Certifying the spin gap of a 12-site piece of the square lattice in the Hubbard model

The sites, with one orbital each, lie on a square grid:

 1   2       3
 4   5   6   7
     8       9
    10  11  12

The 13 nearest-neighbour bonds are 1–2, 4–5–6–7, 10–11–12, 1–4, 2–5, 3–7, 5–8, 7–9, 8–10 and 9–12. The Hamiltonian is H = −t Σ hᵢⱼ + U Σ nᵢ↑nᵢ↓, where hᵢⱼ = Σσ (c†ᵢσ cⱼσ + h.c.) hops along a bond. Here t = 1 and U = 2, so energies are in units of t.

For 10 electrons in this finite lattice model, E(S) is the lowest energy with total spin S. Which spin lies lowest, and by how much?

Bounds are rounded outwards (lower ones down, upper ones up). Gaps and ratios come from the rounded numbers.

The one-electron levels are ±2.408, ±1.866, ±1.563, ±1.066, ±0.378 and 0 (twice), so 10 free electrons close a shell below a gap of 0.378. The table has the first four of the six possible spins.

S | multiplets | free electrons | E(S) ≤ (Lanczos vector)
0 | 169,884 | −14.56 | −11.0103
1 | 283,140 | −14.18 | −10.9936
2 | 141,570 | −13.12 | −10.2596
3 | 30,030 | −11.18 | −8.9600

The trial states suggest Δ = E(1) − E(0) ≈ 0.0167, but a positive lower bound on Δ needs a lower bound on E(1) above −11.0103. We minimize ⟨H⟩ over moments for which ⟨A†B⟩ is a positive semidefinite matrix, and verify the dual solution in interval arithmetic. The sector enters as ⟨A†Z⟩ = 0 for Z = Σnᵢ − 10 and the total Sᶻ − S and S⁺, which annihilate a multiplet's top state. Moments are averaged over the symmetry (2↔4). Rung 0 draws A and B from 1, cᵢσ, nᵢ, nᵢ↑nᵢ↓, cᵢ↑cᵢ↓ and the spins Sᵢ, and each later rung adds a family, all together with adjoints, spin-rotated images and i ↔ j.

rung | added | moments | seconds | E(0) ≥ | E(1) ≥ | Δ ≥ | Δ ≤
0 | – | 413 and 758 | 0.3 | −14.5606 | −14.1827 | −3.1724 | 3.5670
1 | nᵢ↓cᵢ↑ on the 12 sites | 580 and 1092 | 0.8 | −11.8921 | −11.6196 | −0.6093 | 0.8985
2 | Sᶻᵢcⱼ↑ + S⁻ᵢcⱼ↓ on the 13 bonds | 1201 and 2375 | 4.5 | −11.4746 | −11.2993 | −0.2890 | 0.4810
3 | c†ᵢσ cⱼσ′ and cᵢσ cⱼσ′ on the 13 bonds | 1862 and 4138 | 26 | −11.4506 | −11.2824 | −0.2721 | 0.4570

No rung proves Δ > 0: the last leaves 0.2888 between the bounds on E(1), which is 17 times the expected gap. The differences of each rung's two lower bounds, 0.2725, 0.1753 and 0.1682 from rung 1 on, are only estimates. At rung 1, a rotation-invariant mixture with only ⟨S²⟩ ≥ 2 has 580 moments and gives E(1) ≥ −11.8921, a loss of 0.2725. Keeping Sᶻ = 1 but dropping the condition on S⁺ gives −11.6196, with no loss at these digits.

Some uncertified moments at rung 3, beside the symmetry-averaged trial states', are:

moment | S = 0, optimum | S = 0, trial | S = 1, optimum | S = 1, trial
⟨Sᶻ₁⟩ | 0.000 | 0.000 | 0.049 | −0.003
⟨Sᶻ₂⟩ | 0.000 | 0.000 | 0.182 | 0.276
⟨Sᶻ₃⟩ | 0.000 | 0.000 | 0.261 | 0.294
⟨Sᶻ₅⟩ | 0.000 | 0.000 | 0.031 | 0.020
⟨Sᶻ₆⟩ | 0.000 | 0.000 | 0.094 | 0.069
⟨Sᶻ₇⟩ | 0.000 | 0.000 | −0.005 | −0.014
⟨Sᶻ₈⟩ | 0.000 | 0.000 | 0.034 | −0.009
⟨Sᶻ₉⟩ | 0.000 | 0.000 | 0.056 | 0.025
⟨h₁₂⟩ | 1.110 | 1.094 | 1.080 | 1.107
⟨h₂₅⟩ | 0.725 | 0.712 | 0.739 | 0.702
⟨h₃₇⟩ | 1.195 | 1.126 | 1.137 | 1.116
⟨h₅₆⟩ | 1.057 | 1.034 | 1.008 | 1.049
⟨h₅₈⟩ | 0.961 | 0.947 | 0.959 | 0.958
⟨h₆₇⟩ | 1.006 | 1.041 | 1.015 | 1.031
⟨h₇₉⟩ | 0.951 | 0.941 | 0.964 | 0.953
⟨h₈,₁₀⟩ | 1.239 | 1.259 | 1.216 | 1.250
electrons per orbital at −1.066 | 1.895 | 1.913 | 1.821 | 1.916
electrons per orbital at −0.378 | 1.217 | 0.958 | 0.986 | 0.938
electrons per orbital at 0.000 | 0.416 | 0.526 | 0.547 | 0.527
electrons per orbital at 0.378 | 0.117 | 0.079 | 0.166 | 0.102

For other values of U the first rungs give these lower bounds on Δ.

U | E(0) ≤ | E(1) ≤ | difference | rung 1 | rung 2
−8 | −44.019 | −39.038 | 4.981 | 2.778 | 3.217
−2 | −19.839 | −18.993 | 0.846 | 0.219 | 0.313
1 | −12.585 | −12.413 | 0.172 | −0.045 | 0.054
4 | −9.043 | −9.009 | 0.034 | −1.345 | −0.592
8 | −7.071 | −7.038 | 0.033 | −2.170 | −0.906
16 | −5.708 | −5.690 | 0.018 | −2.708 | −1.107